A biaxial molecular magnet of spin 33/2 in a field along its medium axis: bounds from sums of squares

A giant spin has the anisotropy D S_z² + E′(S_x² − S_y²), with D = −1 and E′ = −0.1, so that z is its easy axis and y its hard one. The Zeeman field is (40, 0, 0). On the 34 states of S = 33/2, with [S_x, S_y] = iS_z,
H = −0.1 S_x² + 0.1 S_y² − S_z² − 40 S_x.
Bound the lowest eigenvalue E.

Bounds are rounded outwards (lower ones down, upper ones up). Gaps and percentages come from the printed numbers, unless stated otherwise.

A coherent state along the unit vector n has ⟨S_x²⟩ = 264 n_x² + 8.25, so ⟨H⟩ = −26.4 n_x² + 26.4 n_y² − 264 n_z² − 660 n_x − 8.25. At n = (1, 0, 0), E ≤ −694.65. At the unrounded minimum the curvatures of ⟨H⟩/S are 11.20 and 46.40, so harmonic fluctuations would lower its −694.650 by (√46.40 − √11.20)²/4, to −697.652 (uncertified). With m the projection on the unrounded best n, the states m = 31/2 and 29/2 lie 28.8 and 58.3 above m = 33/2, and |⟨33/2|H|29/2⟩| ≈ 12.6. Mixing m ≥ 29/2 gives E ≤ −697.271, m ≥ 25/2 gives E ≤ −697.589, m ≥ 17/2 gives E ≤ −697.622 and m ≥ 1/2 gives E ≤ −697.623.

Berezin–Lieb. H is an integral over coherent-state projectors, which resolve the identity, of a function found by S_x → 17.5 n_x and S_x² → 17.5·18 n_x² − 8.75. So E is at least that function's minimum on the sphere. The function is −31.5 n_x² + 31.5 n_y² − 315 n_z² − 700 n_x + 8.75. Adding 381.15 (n² − 1) and completing squares, E ≥ 8.75 − 381.15 − 350²/349.65 ≥ −722.76.

Real squares. Adding 1.28 times the Casimir S_x² + S_y² + S_z² = 288.75 gives H + 369.6 = 1.18 S_x² + 1.38 S_y² + 0.28 S_z² − 40 S_x. Completing each square, E ≥ −369.6 − 20²/1.18 ≥ −708.59. Equality would need the sharp values S_x ≈ 16.9, S_y = 0 and S_z = 0, against ΔS_y ΔS_z ≥ |⟨S_x⟩|/2 ≈ 8.45.

Complex squares are positive too, and bring in the commutators:
A = 1.202 S_x − 19.675, A†A = 1.444804 S_x² − 47.2987 S_x + 387.105625,
B = 0.302 S_z − 0.65 iS_y, B†B = 0.4225 S_y² + 0.091204 S_z² − 0.1963 S_x.
With 1.302 times the Casimir,
H + 375.9525 = 1.202 S_x² + 1.402 S_y² + 0.302 S_z² − 40 S_x = A†A/1.202 + B†B/0.302 + r S_y² − 19.675²/1.202,
where r = 1.402 − 0.65²/0.302 ≈ 0.0030 > 0. So E ≥ −375.9525 − 19.675²/1.202 ≥ −698.01.

Diagonalization gives E ≤ −697.62305, which is about 2.97 below the best coherent state's −694.650. Gaps are shares of that 2.97. The ground state's unrounded moments give ⟨A†A/1.202⟩ ≈ 0.31, ⟨B†B/0.302⟩ ≈ 0.056 and ⟨r S_y²⟩ ≈ 0.013. The harmonic estimate is too low by 0.97%. The best sums of squares of polynomials of degree d in the spin give these bounds, beside the (uncertified) moments of their dual solutions. Each row has its own certificate, which isn't printed, so d = 1 can beat the rounded squares above.
d | operators | E ≥ | gap | ⟨S_x²⟩ | ⟨S_y²⟩ | ⟨S_z²⟩ | ⟨S_x⟩ | time
1 | 4 | −697.99203 | 12% | 267.36 | 3.80 | 17.59 | 16.35 | 20 ms
2 | 9 | −697.62308 | 0.0010% | 268.56 | 4.20 | 15.99 | 16.38 | 60 ms
exact | – | −697.62306 | – | 268.56 | 4.20 | 15.99 | 16.38 | –

For other spins, with the linear terms multiplied by S/16.5, the energy, that scale and each method's gap are below. The row S = 33/2 uses the figures above, and the others unrounded ones.
S | E ≤ | scale | Berezin–Lieb | real squares | d = 1 | d = 2
4 | −42.75 | 0.567 | 1057% | 461% | 52% | ≤0.01%
8 | −166.47 | 1.32 | 919% | 401% | 25% | ≤0.01%
33/2 | −697.62 | 2.97 | 846% | 369% | 12% | 0.0010%
33 | −2769.97 | 6.22 | 809% | 353% | 6.3% | ≤0.01%
66 | −11038.05 | 12.8 | 790% | 344% | 3.2% | ≤0.01%